CO₂²¹⁺ as a scalene triangle: a lower bound from the local energy of a combination of Slater functions

An electron moves around these fixed nuclei, with positions (x, y, z) in bohr:
  1: charge 6 at (−0.2, 0.1, 0)
  2: charge 8 at (−0.08, −0.1, 0)
  3: charge 8 at (0.16, 0.06, 0)
E is the ground-state energy. In atomic units, without the constant repulsion between the nuclei, H = −∇²/2 + V, where V is the sum over the nuclei of −(charge)/(distance from the nucleus). Write Δ for ∇².
A variational calculation with many Gaussians gives E ≈ −90.44 (computed). The task is to prove a lower bound without a basis set.

Terms that are alike share a coefficient, and are written as sums:
  Σ is over all the nuclei
  Σ_A is over nucleus 1
  Σ_C is over nucleus 3
  Σ_K is over the pair (1, 2), 0.23 apart
  Σ_L is over the pair (2, 3), 0.29 apart
  Σ_M is over the pair (1, 3), 0.36 apart
  Σ_T is over the triple (1, 2, 3)
Inside a sum, a, b and d are the electron's distances from the first, second and third nucleus. So |∇a| = 1 and Δa = 2/a, and c = ∇a·∇b is the cosine of the angle between the directions to the two nuclei. Also r² = x² + y² + z².

For a positive function P, which may have cusps but no kink across a surface, the local energy of φ = P is
  W = Hφ/φ = V − ΔP/(2P).
For any state ψ, integration by parts gives ⟨ψ|H − W|ψ⟩ = ∫|∇ψ − ψ∇φ/φ|²/2 ≥ 0, so E ≥ inf W (Barta's inequality). If P is a linear combination of fixed functions, W ≥ a given bound is one linear constraint on the coefficients for each point, so the best bound comes from linear programs, and needs no integrals. Only a few constraints are active. Adding a multiple of f to P changes W at the rate ((V − W)f − Δf/2)/P. The sum of these rates, weighted by the active constraints' Lagrange multipliers, is the rate at which the best bound starts to change, so it gives the coefficient's sign. The exception is an f that outgrows P far away, as a negative coefficient would then make P negative. Limits are for ε → 0⁺. Where W diverges, the constraint is that its leading coefficient is not negative, and the rates are those of that coefficient. The rates use the printed coefficients. Multipliers and optimized values are only computed. The multipliers add up to 1, apart from those where W diverges, and negligible ones are left out. “Proved” means that P > 0 and W ≥ the bound were verified for all configurations by interval arithmetic on boxes, with 1/r as a coordinate far away, and with each pole bounded through its coefficient. Proved bounds are rounded down, and the gaps and their percentages come from the bounds and E as printed.

Far away, W tends to −k²/2 if P falls off as exp(−kr), so the bound can only approach E if k ≤ √(−2E) ≈ 13.4. Start with equal orbitals on all the nuclei, P = Σ(exp(−12a)). At a nucleus, W has a pole with coefficient 12/P minus the charge. For one nucleus of each kind:
  nucleus 1: P ≈ 1.074, coefficient 5.173
  nucleus 2: P ≈ 1.092, coefficient 2.989
  nucleus 3: P ≈ 1.044, coefficient 3.494
No pole is negative, and E ≥ −130 is proved, which leaves a gap of 40 to the computed E. W is lowest at (−0.01, 0.03, 0), 0.15 from nucleus 2, which is constraint (1).

Each new term comes from a scan of simple ones, with exponents and constants sized from the variational calculation. Every candidate in turn is added, with all the coefficients roughly optimized, and is set aside if that fails or makes them very large. One of the rest is picked by how close its bound comes to the computed E, with a penalty for a long formula. The other candidates shown are sampled afterwards, favouring those that gain, but leaving out any that beat it or nearly tie. Pairs of the candidates shown are tried too, though some may be skipped. A pair is kept only if it looks clearly better than those tried that include the term picked and have no tiny coefficient. The search also tries dropping a term that it added earlier. These tries are reported only when they are adopted.

Round 1. About 120 candidates are tried for a term βf, including these:
  f = Σ_M((b² − a²) exp(−20b)), Δf = Σ_M((40a²/b − 120b − 400a² + 80ac + 400b²) exp(−20b)).
  f = Σ_T((a + b + d) exp(−4a − 4b − 4d)). It outgrows P far away, so β ≥ 0.
  f = Σ_M(a exp(−12b)), Δf = Σ_M((2/a − 24a/b + 144a − 24c) exp(−12b)). It outgrows P far away, so β ≥ 0.
  f = Σ_T(exp(−4a − 4b − 4d)).
  f = Σ_A(a² exp(−40a)), Δf = Σ_A((6 − 240a + 1600a²) exp(−40a)).
  f = Σ_L(b exp(−12a)), Δf = Σ_L((2/b − 24b/a + 144b − 24c) exp(−12a)). It outgrows P far away, so β ≥ 0.
  f = Σ_K((a − b)² exp(−6a − 6b)), Δf = Σ_K((4(a − b)/a − 12(a − b)²/a − 4(a − b)/b − 12(a − b)²/b + 4(1 − c) + 72(1 + c)(a − b)²) exp(−6a − 6b)).
With all the coefficients optimized again:
  f | rate at (1) | best β | bound
  Σ_M((b² − a²) exp(−20b)) | 1.2 | 2.3 | −128
  Σ_T((a + b + d) exp(−4a − 4b − 4d)) | 6.1 | 4.8 | −118
  Σ_M(a exp(−12b)) | −5.2 | no gain (meaning under about 1% of what is left to gain)
  Σ_T(exp(−4a − 4b − 4d)) | 22 | 4.8 | −102
  Σ_A(a² exp(−40a)) | −0.0091 | −290 | −128
  Σ_L(b exp(−12a)) | −5.2 | no gain
  Σ_K((a − b)² exp(−6a − 6b)) | −0.46 | −19 | −126
Keep Σ_T(exp(−4a − 4b − 4d)), so that P = Σ(exp(−12a)) + β Σ_T(exp(−4a − 4b − 4d)).
With β = 5, E ≥ −101.8 is proved, which leaves a gap of 11.
At the optimum, the active constraint is:
  (1) (−0.15, −0.07, 0), 0.076 from nucleus 2: multiplier 1

Round 2. About 120 candidates are tried for a term γf, including these:
  f = Σ_M(exp(−12a)/(0.2 + b)), Δf = Σ_M((−24/(a(0.2 + b)) + 144/(0.2 + b) − 2/(b(0.2 + b)²) + 24c/(0.2 + b)² + 2/(0.2 + b)³) exp(−12a)).
  f = x² exp(−12√(0.05 + r²))/(0.05 + r²), Δf = (2/(0.05 + r²) − 84x²/((0.05 + r²)√(0.05 + r²)) − 14x²/(0.05 + r²)² + 144r²x²/(0.05 + r²)² + 60r²x²/((0.05 + r²)²√(0.05 + r²)) + 8r²x²/(0.05 + r²)³) exp(−12√(0.05 + r²)).
  f = Σ_C(exp(−20a)), Δf = Σ_C((400 − 40/a) exp(−20a)).
  f = Σ_K(exp(−6a − 12b)), Δf = Σ_K((−12/a − 24/b + 180 + 144c) exp(−6a − 12b)).
  f = Σ_M(exp(−6a − 12b)), Δf = Σ_M((−12/a − 24/b + 180 + 144c) exp(−6a − 12b)).
  f = Σ_A(exp(−12a)), Δf = Σ_A((144 − 24/a) exp(−12a)).
  f = Σ_C(a exp(−12a)), Δf = Σ_C((2/a − 48 + 144a) exp(−12a)). It outgrows P far away, so γ ≥ 0.
With all the coefficients optimized again:
  f | rate at (1) | best γ | bound
  Σ_M(exp(−12a)/(0.2 + b)) | −14 | −0.37 | −97.4
  x² exp(−12√(0.05 + r²))/(0.05 + r²) | 0.55 | 1.5 | −100.8
  Σ_C(exp(−20a)) | −0.24 | no gain
  Σ_K(exp(−6a − 12b)) | 12 | 0.24 | −99.8
  Σ_M(exp(−6a − 12b)) | −0.54 | −1.4 | −101.0
  Σ_A(exp(−12a)) | −7.7 | −0.71 | −97.6
  Σ_C(a exp(−12a)) | −0.41 | no gain
Keep Σ_M(exp(−12a)/(0.2 + b)), so that P = Σ(exp(−12a)) + β Σ_T(exp(−4a − 4b − 4d)) + γ Σ_M(exp(−12a)/(0.2 + b)).
With γ = −0.37 and β = 6, E ≥ −97.6 is proved, which leaves a gap of 7.2.
At the optimum, the active constraints are:
  (1) (0.02, −0.13, 0), 0.10 from nucleus 2: multiplier 0.98
  (2) (−0.16, 0.11, 0), 0.041 from nucleus 1: multiplier 0.02

Round 3. About 120 candidates are tried for a term δf, including these:
  f = Σ_M((b² − a²) exp(−20b)).
  f = Σ_M((a + b) exp(−6a − 6b)), Δf = Σ_M((2/a + 2/b − 48 − 12a/b − 12b/a + 72a + 72b − 24c + 72ac + 72bc) exp(−6a − 6b)). It outgrows P far away, so δ ≥ 0.
  f = x² exp(−12√(0.05 + r²))/(0.05 + r²).
  f = Σ_M(exp(−6a − 6b)), Δf = Σ_M((−12/a − 12/b + 72 + 72c) exp(−6a − 6b)).
With all the coefficients optimized again:
  f | rates at (1), (2) | weighted sum | best δ | bound
  Σ_M((b² − a²) exp(−20b)) | 0.16, −0.020 | 0.16 | 1.3 | −97.2
  Σ_M((a + b) exp(−6a − 6b)) | −0.46, −0.97 | −0.47 | no gain
  x² exp(−12√(0.05 + r²))/(0.05 + r²) | −0.79, −0.20 | −0.78 | −0.16 | −97.3
  Σ_M(exp(−6a − 6b)) | −1.4, 7.0 | −1.2 | −1.4 | −96.4
Keep Σ_M(exp(−6a − 6b)), so that P = Σ(exp(−12a)) + β Σ_T(exp(−4a − 4b − 4d)) + γ Σ_M(exp(−12a)/(0.2 + b)) + δ Σ_M(exp(−6a − 6b)).
With δ = −1.4, γ = −0.28 and β = 6.7, E ≥ −96.6 is proved, which leaves a gap of 6.2.

So far, P = Σ(exp(−12a)) + 6.7 Σ_T(exp(−4a − 4b − 4d)) − 0.28 Σ_M(exp(−12a)/(0.2 + b)) − 1.4 Σ_M(exp(−6a − 6b))
gives E ≥ −96.6. The gap is 6.8% of the binding energy, −E.

The search went further, and tried other values of k. Those steps are left out, as each gained little or was not proved, but they did lead to a better bound. The best one proved is E ≥ −96.2, which leaves a gap of 5.8, and comes from
  P = Σ(exp(−12a)) + 6 Σ_T(exp(−4a − 4b − 4d)) − 0.3 Σ_M(exp(−12a)/(0.2 + b)) − Σ_M(exp(−6a − 6b)) − z² exp(−12√(0.05 + r²))/(0.05 + r²).